The best shape of cluster for the two-orbital Hubbard model on the face-centred cubic lattice at n = 2

Spin-½ electrons move on an infinite three-dimensional lattice. Each site i also has a second orbital, labelled i′. The bond vectors, in the lattice basis, are (1,0,0), (0,1,0), (0,0,1), (1,0,−1), (1,−1,0), (0,1,−1). Each site has twelve bonds.

  H = Σ_bonds [−t T_ij − t′ T_i′j′] + Σ_sites [U d_i + U₂ d_i′ + U′ n_i n_i′],

with T_ij = Σ_σ (c†_iσ c_jσ + h.c.), n_i = n_i↑ + n_i↓ and d_i = n_i↑ n_i↓. Here t = 1, t′ = 0.5, U = 4, U₂ = 4 and U′ = 4. There are n = 2 electrons per site, and e is the ground-state energy per site.

Which of these clusters of four sites gives the highest lower bound on e? Sites are named by position, so 100 is the site at (1,0,0).
  (a) 010 011 012 101
  (b) 010 011 100 101
  (c) 010 011 100 110
  (d) 000 001 010 100

Bounds are rounded outwards (lower ones down, upper ones up), and a tiny safety margin can shift even round values. Gaps come from the printed numbers.

Averaging a ground state over the lattice's symmetries keeps its energy and gives equivalent terms equal means. So if a cluster operator h has the same total coefficient, for each type of term, as one cell of H − μ Σ (n_i + n_i′), then e − 2μ = ⟨h⟩, which is at least the lowest level λ of h over all sectors of particle number and Sᶻ. Each bound has its own best μ, and a cluster's means refer to a mixture of the lowest states of h with the right density. A cell has six bonds, so with the sites numbered as listed, equal weights are:
cluster | bonds | shape | weight of a bond | of a site
(a) | 12 23 24 | star | 2 | 1/4
(b) | 12 13 24 34 | 4-ring | 3/2 | 1/4
(c) | 12 13 14 24 34 | two triangles | 6/5 | 1/4
(d) | 12 13 14 23 24 34 | complete graph | 1 | 1/4

Upper bounds come from trial states. Uncorrelated sites, filled at random so as to minimize just the on-site terms, have energy 4. A Hartree–Fock state in a doubled cell (local spins up to 0.32 per orbital, hardly any net spin) gives e ≤ 1.9153. Separate rods holding 5/12 of the bonds, in matrix-product states of bond dimension 50, give e ≤ 2.8498. A gap is the distance from a lower bound to 1.9153, relative to the energy 4 − 1.9153 = 2.0847 gained over the uncorrelated sites.

Each bound is at its best μ. N lists the particle numbers in one optimal mixture, with uncertified probabilities.
cluster | equal weights | optimized weights | gap | N | seconds
(a) | −5.1969 | −4.8170 | 323% | 6 (0.006), 7 (0.240), 8 (0.501), 9 (0.242), 10 (0.005), others (0.006) | 16
(b) | −3.7733 | −3.7733 | 273% | 8 | 3
(c) | −3.2053 | −2.7779 | 225% | 8 | 4
(d) | −1.8649 | −1.8649 | 181% | 8 | 3

Cluster (d) is best either way. Here a cluster with more bonds always gives the better optimized bound. Reweighting helps (c) most, by 0.4274.

The weights of (a), at μ = 6, round to
  h = −6(T_12 + T_23 + T_24)/3 − 3(T_1′2′ + T_2′3′ + T_2′4′)/3 + 4 d_2 + 4 d_2′ + 4 n_2 n_2′ − 6 n_2 − 6 n_2′.
With 0, 1, 2, … electrons the lowest levels are about 0.00, −7.58, −12.83, −15.19, −16.817, −16.817, −16.817, −16.817, −16.817, −16.817, −16.817, −16.817, −16.817, −15.19, −12.83, −7.58, 0.00. The proved minimum gives e ≥ −16.8170 + 6 × 2 = −4.8170.

The weights of (c), at μ = 8.01, round to
  h = −5.07(T_12 + T_13 + T_24 + T_34)/4 − 0.93 T_14 − 2.24(T_1′2′ + T_1′3′ + T_2′4′ + T_3′4′)/4 − 0.76 T_1′4′ + 3.67(d_1 + d_4)/2 + 0.33(d_2 + d_3)/2 + 2.57(d_1′ + d_4′)/2 + 1.43(d_2′ + d_3′)/2 + 2.71(n_1 n_1′ + n_4 n_4′)/2 + 1.29(n_2 n_2′ + n_3 n_3′)/2 − 6.39(n_1 + n_4)/2 − 1.62(n_2 + n_3)/2 − 5.6(n_1′ + n_4′)/2 − 2.41(n_2′ + n_3′)/2.
The levels are about 0.00, −5.50, −10.54, −13.78, −16.67, −17.61, −18.25, −18.793, −18.801, −18.767, −18.69, −18.03, −17.07, −15.91, −14.04, −11.11, −8.04. The proved minimum gives e ≥ −18.8007 + 8.01 × 2 = −2.7807. A separate certificate, not shown, has less rounded coefficients, and its own minimum over all particle numbers gives −2.7779.

For (d) the weights, at μ = 7.84, round to
  h = −6(T_12 + T_13 + T_14 + T_23 + T_24 + T_34)/6 − 3(T_1′2′ + T_1′3′ + T_1′4′ + T_2′3′ + T_2′4′ + T_3′4′)/6 + 4(d_1 + d_2 + d_3 + d_4)/4 + 4(d_1′ + d_2′ + d_3′ + d_4′)/4 + 4(n_1 n_1′ + n_2 n_2′ + n_3 n_3′ + n_4 n_4′)/4 − 7.84(n_1 + n_2 + n_3 + n_4)/4 − 7.84(n_1′ + n_2′ + n_3′ + n_4′)/4.
The levels are about 0.00, −4.96, −9.69, −12.71, −15.50, −16.28, −17.02, −17.545, −17.545, −17.49, −17.37, −16.11, −14.86, −13.48, −11.44, −9.40, −7.36. The proved minimum gives e ≥ −17.5452 + 7.84 × 2 = −1.8652. A separate certificate with less rounded coefficients gives −1.8649.

The gap 3.7802 of (d) splits among the terms of H by the difference of their uncertified means:
term | coefficient per site | mean in the bound | in the best trial state | part of the gap
T_ij | −6 | 0.9848 | 0.4531 | 3.190
T_i′j′ | −3 | 0.3292 | 0.2889 | 0.121
d_i | 4 | 0.0539 | 0.1535 | 0.398
d_i′ | 4 | 0.5000 | 0.2684 | −0.926
n_i n_i′ | 4 | 0.7040 | 0.9532 | 0.997

Two shapes can share H, each adding its own λ. Pairing (d) with (c) gains nothing at this precision. No other pair was tried.

Result: −1.8649 ≤ e ≤ 1.9153, a gap of 181%. The lower bound comes from the separate certificate for cluster (d).

With U, U₂ and U′ set to zero, the optimized bounds become (a) −10.3924, (b) −9.0001, (c) −8.1609 and (d) −7.0001, so the lead is unchanged.